Intermediate Hamiltonians for the attractive Hellmann potential

In the continuum in three dimensions, H = −½∇² + V(r) in atomic units, with V(r) = −(1 + 4e^(−0.2r))/r. Bound the lowest level E with ℓ = 0 and with ℓ = 1, by splitting off a solvable Coulomb Hamiltonian H₀ and projecting the rest on N functions. Errors, in brackets, are relative to the binding energy.

Bounds are rounded outwards (lower ones down, upper ones up), and the Sturmians' κ and Z in the safe direction. Errors come from the printed numbers; those marked "under" are worst cases, rounded up.

Write H = H₀ + W with W > 0. By Cauchy–Schwarz, W ≥ Σ|i⟩(B⁻¹)ᵢⱼ⟨j| for any N functions, where Bᵢⱼ = ⟨i|1/W|j⟩. Bazley takes H₀'s lowest eigenstates, so the levels are bounded below by those of an N×N matrix, but capped at the first level of H₀ that is left out. Ritz's upper bound uses ⟨i|W|j⟩ in place of B⁻¹. Integrals and eigenvalues are enclosed in interval arithmetic, and errors are measured from the middle of a validated node count's interval. The tables give that matrix's lowest eigenvalue, the cap, and the resulting bounds.

For ℓ = 0, −11.7233894 < E < −11.7233892, and the next level is between −2.413171 and −2.413170. The base potential −5/r leaves W = 4/r − 4e^(−0.2r)/r. H₀'s levels begin −12.5, −25/8 and −25/18, and its first two reduced radial functions are r e^(−5r) and (1 − 5r/2)r e^(−5r/2). In the first, ⟨1/W⟩ ≈ 1.28800, whose inverse 0.776398 replaces ⟨W⟩ = 2020/2601 ≈ 0.776624. For N = 2, with normalized functions, B ≈ [[1.288000, −0.01446381], [−0.01446381, 1.406987]] and B⁻¹ ≈ [[0.776487, 0.00798228], [0.00798228, 0.710821]].
N | matrix's lowest | cap | lower | Ritz | lower, next level
1 | −11.723602 | −25/8 | −11.72361 (0.0019%) | −11.723375 (0.00012%) | −3.13 (30%)
2 | −11.723520 | −25/18 | −11.72352 (0.0011%) | −11.7233830 (0.000054%) | −2.4142 (0.043%)
3 | −11.723504 | −25/32 | −11.72351 (0.0010%) | −11.7233843 (0.000043%) | −2.41367 (0.021%)
4 | −11.723498 | −0.5 | −11.72350 (0.00094%) | −11.7233847 (0.000039%) | −2.41356 (0.016%)
6 | −11.723493 | −25/98 | −11.72350 (0.00094%) | −11.7233850 (0.000037%) | −2.41349 (0.013%)

Bound Coulomb states are not complete, but the Sturmians Sₙ, which are r e^(−κr) times Laguerre polynomials orthonormal in the weight 1/r, are. With a base −Z/r, they make H₀ + ½κ² diagonal, with entries κ(n + 1) − Z for n = 0, 1, …. Projecting W on Sₙ/r then proves E ≥ −½κ² if that diagonal plus B⁻¹ is positive, and no omitted entry is negative. Any Z ≥ 5 keeps W positive, and Z is taken about as large as the omitted entries allow. The Ritz column uses its own κ, at which −½κ² is its result. For N = 1, κ = 4.842236 and Z = 9.6 give the entries −4.757764 and 0.084472, and B⁻¹ ≈ 4.7577649 lifts the first to 9.0×10⁻⁷. For N = 2, κ = 4.842187396 and Z = 14.5 give the entries −9.657812604, −4.815625208 and 0.026562188. Then B ≈ [[0.10353037362883, 0.0011603968257912], [0.0011603968257912, 0.10197540492092]], and the sum [[0.002420641774, −0.1099255649], [−0.1099255649, 4.991911796]] has determinant 4.1×10⁻¹⁰.
N | κ | Z | lower | Sturmian Ritz | time
1 | 4.842236 | 9.6 | −11.72363 (0.0021%) | −11.710 (0.11%) | 40 ms
2 | 4.842187396 | 14.5 | −11.72338939 (under 2×10⁻⁶%) | −11.723363 (0.00022%) | 80 ms
From below, two Sturmians beat the best result with six bound states.

For ℓ = 1, −2.39947117 < E < −2.39947116, and the next level is between −0.759412 and −0.759411. With the base −5/r, H₀'s levels begin −25/8, −25/18 and −25/32, and its first two reduced radial functions are r²e^(−5r/2) and (1 − 5r/6)r²e^(−5r/3). In the first, ⟨1/W⟩ ≈ 1.3799926, whose inverse 0.724642 replaces ⟨W⟩ = 331755/456976 ≈ 0.725979. For N = 2, with normalized functions, B ≈ [[1.379993, −0.04846540], [−0.04846540, 1.592289]] and B⁻¹ ≈ [[0.725417, 0.0220799], [0.0220799, 0.628699]].
N | matrix's lowest | cap | lower | Ritz | lower, next level
1 | −2.400358 | −25/18 | −2.40036 (0.037%) | −2.39902 (0.019%) | −1.389 (83%)
2 | −2.3998803 | −25/32 | −2.39989 (0.017%) | −2.39935 (0.0050%) | −0.782 (3.0%)
3 | −2.3997805 | −0.5 | −2.39979 (0.013%) | −2.399400 (0.0030%) | −0.76001 (0.079%)
4 | −2.399742 | −25/72 | −2.39975 (0.012%) | −2.399414 (0.0024%) | −0.75989 (0.063%)
6 | −2.399712 | −25/128 | −2.39972 (0.010%) | −2.399425 (0.0019%) | −0.75980 (0.051%)

With Sturmians, the entries are κ(n + 2) − Z. For N = 1, κ = 2.1919 and Z = 6.5 give the entries −2.1162 and 0.0757, and B⁻¹ ≈ 2.116248 lifts the first to 0.000048. For N = 2, κ = 2.190664 and Z = 8.7 give the entries −4.318672, −2.128008 and 0.062656. Then B ≈ [[0.230675585, 0.0148199031], [0.0148199031, 0.219501158]], and the sum [[0.0353064, −0.293964], [−0.293964, 2.44762]] has determinant 1.8×10⁻⁶.
N | κ | Z | lower | Sturmian Ritz | time
1 | 2.1919 | 6.5 | −2.4023 (0.12%) | −2.354 (1.9%) | 40 ms
2 | 2.190664 | 8.7 | −2.399505 (0.0014%) | −2.3981 (0.057%) | 90 ms
3 | 2.19064906 | 10.9 | −2.39947166 (0.000021%) | −2.399438 (0.0014%) | 0.2 s
From below, two Sturmians beat the best result with six bound states.